A sum of squares for two coupled anharmonic coordinates

(a) A particle in two dimensions has H = −∇² + V with V = 9x⁴ − xy/2 + y² (ħ²/2m = 1). E₀ is its lowest energy. Enclose E₀ between a sum of squares and a Gaussian.
(b) As in (a), with V = 9x⁴ − xy/2 + 4y².

Bounds are rounded outwards (lower ones down, upper ones up). Gaps and percentages come from the rounded numbers as printed.

(a) For any real vector field W, H = ΣAᵢ†Aᵢ + U with Aᵢ = ∂ᵢ + Wᵢ and U = V + div W − |W|². So E₀ ≥ min U.

W = (9x/10, 9y/10) has div W = 9/5 and |W|² = 81x²/100 + 81y²/100, so
  U = 9x⁴ − 81x²/100 − xy/2 + 19y²/100 + 9/5
    = 9(x² − 13/150)² + (3/4)(x − y/3)² + 8y²/75 + 4331/2500
and E₀ ≥ 4331/2500 > 1.73.

W = (2x, 4y/5) has div W = 14/5 and |W|² = 4x² + 16y²/25, so
  U = 9x⁴ − 4x² − xy/2 + 9y²/25 + 14/5
    = 9(x² − 1/4)² + (1/2)(x − y/2)² + 47y²/200 + 179/80
and E₀ ≥ 179/80 > 2.23.

W = (2x − y/12, 15y/16 − x/12) has div W = 47/16 and |W|² = 577x²/144 − 47xy/96 + 2041y²/2304, so
  U = 9x⁴ − 577x²/144 − xy/96 + 263y²/2304 + 47/16
    = 9(x² − 293/1296)² + (1/16)(x − y/12)² + 131y²/1152 + 462359/186624
and E₀ ≥ 462359/186624 > 2.47.

Upper bound. Let ψ² be Gaussian with covariance C = [[α, κ], [κ, β]] and mean 0, so that its kinetic energy is tr C⁻¹/4. Here ⟨V⟩ = 27α² − κ/2 + β. With α = 1/6, β = 1/2 and κ = 0, E₀ ≤ (3/2 + 1/2) + (3/4 + 1/2) = 13/4 = 3.25.

So 2.47 ≤ E₀ ≤ 3.25, a gap of 24% of the zero-point energy (3.20). Numerically (uncertified) E₀ ≈ 3.203. On the same scale the lower bounds 1.73, 2.23 and 2.47 miss it by 46%, 30% and 23%, and the upper by 1.5%.

(b) W = (15x/8, 15y/8) has div W = 15/4 and |W|² = 225x²/64 + 225y²/64, so
  U = 9x⁴ − 225x²/64 − xy/2 + 31y²/64 + 15/4
    = 9(x² − 13/64)² + (9/64)(x − 16y/9)² + 23y²/576 + 13839/4096
and E₀ ≥ 13839/4096 > 3.37.

W = (2x − y/16, 31y/16 − x/16) has div W = 63/16 and |W|² = 1025x²/256 − 63xy/128 + 481y²/128, so
  U = 9x⁴ − 1025x²/256 − xy/128 + 31y²/128 + 63/16
    = 9(x² − 347/1536)² + (1/16)(x − y/16)² + 991y²/4096 + 911783/262144
and E₀ ≥ 911783/262144 > 3.47.

Upper bound. Here ⟨V⟩ = 27α² − κ/2 + 4β. With α = 1/6, β = 1/4 and κ = 1/300, E₀ ≤ (5625/3749 + 3750/3749) + (3/4 − 1/600 + 1) < 4.25.

So 3.47 ≤ E₀ ≤ 4.25, a gap of 19% of the zero-point energy. Numerically (uncertified) E₀ ≈ 4.205. On the same scale the lower bounds 3.37 and 3.47 miss it by 20% and 17%, and the upper by 1.1%.